Anticommuting sets for the XXZ model on an open chain of four sites

Each site has a spin ½ with Pauli matrices X, Y, Z, and a string is a product of these. Enclose the lowest eigenvalue E₀ of
  (a) H = X₁X₂ + Y₁Y₂ + X₂X₃ + Y₂Y₃ + X₃X₄ + Y₃Y₄ − 3Z₁Z₂ − 3Z₂Z₃ − 3Z₃Z₄
  (b) H = 3X₁X₂ + 3Y₁Y₂ + 3X₂X₃ + 3Y₂Y₃ + 3X₃X₄ + 3Y₃Y₄ + Z₁Z₂ − 2Z₂Z₃ + Z₃Z₄
  (c) H = X₁X₂ + Y₁Y₂ + X₂X₃ + Y₂Y₃ + 3X₃X₄ + 3Y₃Y₄ + 3Z₁Z₂ + Z₂Z₃ + Z₃Z₄

Bounds are rounded outwards (lower ones down, upper ones up). Percentages come from the rounded numbers as printed.

(a) Giving each term its own lowest eigenvalue, E₀ ≥ −15. These terms anticommute:
  X₁X₂ with Y₂Y₃, Z₂Z₃
  Y₁Y₂ with X₂X₃, Z₂Z₃
  X₂X₃ with Y₃Y₄, Z₁Z₂, Z₃Z₄
  Y₂Y₃ with X₃X₄, Z₁Z₂, Z₃Z₄
  X₃X₄ with Z₂Z₃
  Y₃Y₄ with Z₂Z₃
A sum Σ aP of mutually anticommuting strings squares to Σ a², so it is at least −√(Σ a²). Splitting the terms into such groups,
  −3Z₁Z₂ + X₂X₃ ≥ −√(9 + 1) = −√10
  −3Z₂Z₃ + X₃X₄ ≥ −√(9 + 1) = −√10
  Y₂Y₃ − 3Z₃Z₄ ≥ −√(1 + 9) = −√10
  X₁X₂ + Y₁Y₂ + Y₃Y₄ ≥ −3 (term by term)
and E₀ ≥ −3 − 3√10 ≥ −12.4869.

Putting a = ⟨P⟩ gives Σ⟨P⟩² ≤ 1 on any such set. These inequalities can be added with weights, even where the sets overlap. The weighted sets
  5 × {X₂X₃, Z₁Z₂}
  2 × {X₁X₂, Z₂Z₃}
  2 × {Y₁Y₂, Z₂Z₃}
  2 × {X₃X₄, Z₂Z₃}
  5 × {Y₂Y₃, Z₃Z₄}
  2 × {Y₃Y₄, Z₂Z₃}
add up to 2⟨X₁X₂⟩² + 2⟨Y₁Y₂⟩² + 5⟨X₂X₃⟩² + 5⟨Y₂Y₃⟩² + 2⟨X₃X₄⟩² + 2⟨Y₃Y₄⟩² + 5⟨Z₁Z₂⟩² + 8⟨Z₂Z₃⟩² + 5⟨Z₃Z₄⟩² ≤ 18. By Cauchy–Schwarz, with each squared coupling divided by its coefficient in that sum,
  ⟨H⟩² ≤ 18·(1/2 + 1/2 + 1/5 + 1/5 + 1/2 + 1/2 + 9/5 + 9/8 + 9/5) = 513/4,
so E₀ ≥ −3√57/2 ≥ −11.3248.

For an upper bound, take the uniform mixture with Z₁Z₂ = Z₂Z₃ = Z₃Z₄ = 1. Only products of the fixed strings have nonzero means, so ⟨X₁X₂⟩ = ⟨Y₁Y₂⟩ = ⟨X₂X₃⟩ = ⟨Y₂Y₃⟩ = ⟨X₃X₄⟩ = ⟨Y₃Y₄⟩ = 0. This gives ⟨H⟩ = −3 − 3 − 3 = −9.

Hence −11.3248 ≤ E₀ ≤ −9, a gap of 26% of the trial energy's depth below the spectrum's mean (at 0). Numerically (uncertified) E₀ ≈ −9.0000, so the lower bound has all of the slack.

(b) Term by term, E₀ ≥ −22. Grouping the terms,
  3Y₁Y₂ + 3X₂X₃ ≥ −√(9 + 9) = −3√2
  −2Z₂Z₃ + 3Y₃Y₄ ≥ −√(4 + 9) = −√13
  3Y₂Y₃ + 3X₃X₄ ≥ −√(9 + 9) = −3√2
  3X₁X₂ + Z₁Z₂ + Z₃Z₄ ≥ −5 (term by term)
and E₀ ≥ −5 − 6√2 − √13 ≥ −17.0909.

The weighted sets
  3 × {Y₁Y₂, X₂X₃}
  1 × {X₂X₃, Z₁Z₂}
  2 × {X₁X₂, Z₂Z₃}
  1 × {X₁X₂, Y₂Y₃}
  3 × {Y₂Y₃, X₃X₄}
  1 × {Y₂Y₃, Z₃Z₄}
  1 × {X₂X₃, Y₃Y₄}
  2 × {Y₃Y₄, Z₂Z₃}
add up to 3⟨X₁X₂⟩² + 3⟨Y₁Y₂⟩² + 5⟨X₂X₃⟩² + 5⟨Y₂Y₃⟩² + 3⟨X₃X₄⟩² + 3⟨Y₃Y₄⟩² + ⟨Z₁Z₂⟩² + 4⟨Z₂Z₃⟩² + ⟨Z₃Z₄⟩² ≤ 14. By Cauchy–Schwarz,
  ⟨H⟩² ≤ 14·(9/3 + 9/3 + 9/5 + 9/5 + 9/3 + 9/3 + 1 + 4/4 + 1) = 1302/5,
so E₀ ≥ −16.1370.

For an upper bound, start from the state with X₁X₂ = Y₁Y₂ = X₃X₄ = Y₃Y₄ = −1. With c = cos θ and s = sin θ, U = exp(iθG/2) has U†PU = cP + i·sPG if P anticommutes with G. Apply U in turn for
  G = Y₁Z₂X₃, c₁ = 12/13, s₁ = 5/13
  G = Y₂Z₃X₄, c₂ = 24/25, s₂ = −7/25
Only products of the fixed strings have nonzero means in the starting state, so ⟨X₁X₂⟩ = ⟨X₃X₄⟩ = −c₂ = −24/25, ⟨Y₁Y₂⟩ = ⟨Y₃Y₄⟩ = −c₁ = −12/13, ⟨X₂X₃⟩ = −s₁ = −5/13, ⟨Y₂Y₃⟩ = s₂ = −7/25, ⟨Z₁Z₂⟩ = ⟨Z₃Z₄⟩ = −c₁c₂ = −288/325, ⟨Z₂Z₃⟩ = s₁s₂ = −7/65. This gives ⟨H⟩ = 3·(−24/25) + 3·(−12/13) + 3·(−5/13) + 3·(−7/25) + 3·(−24/25) + 3·(−12/13) − 288/325 − 2·(−7/65) − 288/325 = −4826/325 ≤ −14.8492.

Hence −16.1370 ≤ E₀ ≤ −14.8492, a gap of 8.7% of the trial energy's depth below the spectrum's mean (at 0). Numerically E₀ ≈ −14.9937, so the lower bound has 89% of the slack. In the numerical ground state the sets have Σ⟨P⟩² ≈ 0.98, 0.91, 0.91, 0.98, 0.98, 0.91, 0.98, 0.91. Equality in the bound would need, among other things, ⟨Z₂Z₃⟩ ≈ 0.43, ⟨X₂X₃⟩ ≈ −0.52 and ⟨Y₂Y₃⟩ ≈ −0.52, where that state has 0.04, −0.28 and −0.28.

(c) Term by term, E₀ ≥ −15. Grouping the terms,
  3Z₁Z₂ + X₂X₃ ≥ −√(9 + 1) = −√10
  Z₂Z₃ + 3Y₃Y₄ ≥ −√(1 + 9) = −√10
  Y₂Y₃ + 3X₃X₄ ≥ −√(1 + 9) = −√10
  X₁X₂ + Y₁Y₂ + Z₃Z₄ ≥ −3 (term by term)
and E₀ ≥ −3 − 3√10 ≥ −12.4869.

The weighted sets
  1 × {Y₁Y₂, X₂X₃}
  3 × {X₂X₃, Z₁Z₂}
  1 × {X₁X₂, Z₂Z₃}
  3 × {Y₂Y₃, X₃X₄}
  1 × {Y₂Y₃, Z₃Z₄}
  3 × {Y₃Y₄, Z₂Z₃}
add up to ⟨X₁X₂⟩² + ⟨Y₁Y₂⟩² + 4⟨X₂X₃⟩² + 4⟨Y₂Y₃⟩² + 3⟨X₃X₄⟩² + 3⟨Y₃Y₄⟩² + 3⟨Z₁Z₂⟩² + 4⟨Z₂Z₃⟩² + ⟨Z₃Z₄⟩² ≤ 12. By Cauchy–Schwarz,
  ⟨H⟩² ≤ 12·(1 + 1 + 1/4 + 1/4 + 9/3 + 9/3 + 9/3 + 1/4 + 1) = 153,
so E₀ ≥ −3√17 ≥ −12.3694.

For an upper bound, take the state with X₁X₂ = Z₁Z₂ = X₃X₄ = Y₃Y₄ = −1. Then ⟨Y₁Y₂⟩ = ⟨Z₃Z₄⟩ = −1, ⟨X₂X₃⟩ = ⟨Y₂Y₃⟩ = ⟨Z₂Z₃⟩ = 0. This gives ⟨H⟩ = −1 − 1 + 3·(−1) + 3·(−1) + 3·(−1) − 1 = −12.

Hence −12.3694 ≤ E₀ ≤ −12, a gap of 3.1% of the trial energy's depth below the spectrum's mean (at 0). Numerically E₀ ≈ −12.2111, so the upper bound has 57% of the slack. In the ground state the sets have Σ⟨P⟩² ≈ 0.98, 0.98, 0.98, 0.98, 0.98, 0.98. Equality in the bound would need, among other things, ⟨X₂X₃⟩ ≈ −0.24, ⟨Y₂Y₃⟩ ≈ −0.24 and ⟨Z₂Z₃⟩ ≈ −0.24, where that state has −0.15, −0.15 and −0.15.